Temple and Lehmann bounds for a Coulomb-plus-logarithmic potential for bottom–charm mesons in the p wave

In the continuum in three dimensions, H = −0.4∇² + V(r), in GeV and GeV⁻¹, for a reduced mass of 1.25, with V(r) = −0.3/r + 0.6 ln r. Bound the lowest level E with ℓ = 1, using N-term polynomials in r times r² e^(−r) or in r² times r² e^(−0.175r²) as reduced radial functions. Errors are relative to the kinetic energy.

Bounds are rounded outwards (lower ones down, upper ones up), and Temple's parameter ρ is rounded down. Errors and the gap come from the printed numbers.

Temple's bound, E ≥ ⟨H⟩ − σ²/(ρ − ⟨H⟩) with σ² = ⟨H²⟩ − ⟨H⟩², follows from (H − E)(H − ρ) ≥ 0. It needs a ρ above ⟨H⟩ and no higher than the rest of this sector's spectrum. Interval arithmetic shows V ≥ 1.3016 − 2.232/r. That Coulomb potential, a constant plus 0.4[−b/r] with b = 5.58, adds 0.4[−b²/(2n + 4)²] to that constant for n nodes. It therefore has its second level at 1.3016 + 0.4[−(5.58/6)²] ≈ 0.9556, so take ρ = 0.95. For reference, node counting gives 0.727519200 < E < 0.727519201, with a kinetic energy near 0.372. The tables give the N-term Ritz upper bound, that state's variance and Temple bound, and Lehmann's lower bound. Brackets give errors from the middle of the node count's interval.

For u = r² e^(−r), Hu/u = 1.3/r − 0.4 + 0.6 ln r. ⟨1/r⟩ = 1/2 = 0.5 and ⟨ln r⟩ ≈ 0.812970, so ⟨H⟩ ≈ 0.737782. The square is 1.69/r² − 1.04/r + 0.16 + 0.36 ln²(r) + 1.56 ln(r)/r − 0.48 ln r, so ⟨H²⟩ ≈ 0.56333 − 0.52000 + 0.16000 + 0.31761 + 0.43912 − 0.39023 ≈ 0.56983 and σ² ≈ 0.02551. Temple subtracts 0.02551/0.2122 ≈ 0.1202.
With u normalized and ru added, the matrices of 1, H and H² are S ≈ [[1, 2.5], [2.5, 7.5]], H ≈ [[0.737782, 1.81946], [1.81946, 5.95837]] and G ≈ [[0.569832, 1.29102], [1.29102, 4.92919]]. From the unrounded entries, Ritz's equation is λ² − 1.91556λ + 0.868447 ≈ 0. Lehmann's bound, the best Temple bound in the span, is the root below ρ of det(G − ρH − λ(H − ρS)), here λ² − 2.91516λ + 1.56480 ≈ 0.
N | Ritz | its σ² | its Temple bound | Lehmann
1 | 0.738 (2.8%) | 0.0255 | 0.617 (30%) | 0.617 (30%)
2 | 0.7367 (2.5%) | 0.0178 | 0.653 (20%) | 0.709 (5.0%)
3 | 0.72839 (0.23%) | 0.00119 | 0.7230 (1.2%) | 0.7256 (0.52%)
4 | 0.727544 (0.0067%) | 0.000135 | 0.72693 (0.16%) | 0.72724 (0.075%)
6 | 0.7275231 (0.0010%) | 0.0000119 | 0.727469 (0.013%) | 0.727498 (0.0057%)
8 | 0.727519280 (0.000021%) | 1.88×10⁻⁶ | 0.7275108 (0.0023%) | 0.7275157 (0.00094%)
At N = 8 (0.1 s), the Ritz state's innermost 1% of probability carries 93% of σ², and its outermost 1% carries 1%. The node count's ρ = 1.08 would take Lehmann's bound to 0.7275171 (0.00056%).

For u = r² e^(−0.175r²), Hu/u = −0.3/r + 0.7 − 0.049r² + 0.6 ln r. ⟨1/r⟩ = 2√35/(15√π) ≈ 0.445039, ⟨r²⟩ = 50/7 ≈ 7.14286 and ⟨ln r⟩ ≈ 0.876489, so ⟨H⟩ ≈ 0.742382. The square is 0.09/r² − 0.42/r + 0.49 + 0.0294r − 0.0686r² + 0.002401r⁴ + 0.36 ln²(r) − 0.36 ln(r)/r + 0.84 ln r − 0.0588r² ln r, so ⟨H²⟩ ≈ 0.021000 − 0.186916 + 0.490000 + 0.074767 − 0.490000 + 0.171500 + 0.320696 − 0.117966 + 0.736251 − 0.452126 ≈ 0.567206 and σ² ≈ 0.016075. Temple subtracts 0.016075/0.20762 ≈ 0.07743.
Adding r²u gives S ≈ [[1, 7.14286], [7.14286, 71.4286]], H ≈ [[0.742382, 5.3506], [5.3506, 62.1469]] and G ≈ [[0.567206, 4.1215], [4.1215, 57.9612]]. From the unrounded entries, Ritz's equation is λ² − 1.89812λ + 0.857883 ≈ 0. Lehmann's is λ² − 1.99963λ + 0.887558 ≈ 0.
N | Ritz | its σ² | its Temple bound | Lehmann
1 | 0.7424 (4.0%) | 0.0161 | 0.664 (17%) | 0.664 (17%)
2 | 0.7422 (3.9%) | 0.0162 | 0.664 (17%) | 0.665 (17%)
3 | 0.7310 (0.94%) | 0.00776 | 0.695 (8.7%) | 0.701 (7.1%)
4 | 0.7302 (0.72%) | 0.00670 | 0.699 (7.7%) | 0.703 (6.6%)
6 | 0.72841 (0.24%) | 0.00366 | 0.711 (4.4%) | 0.713 (3.9%)
8 | 0.72793 (0.11%) | 0.00231 | 0.7175 (2.7%) | 0.7184 (2.5%)
At N = 8 (1.0 s), the Ritz state's innermost 1% of probability carries 64% of σ², and its outermost 1% carries 4%.

With ρ = 0.95, the tables give at best 0.7275157 ≤ E ≤ 0.727519280, a gap of 0.00096%.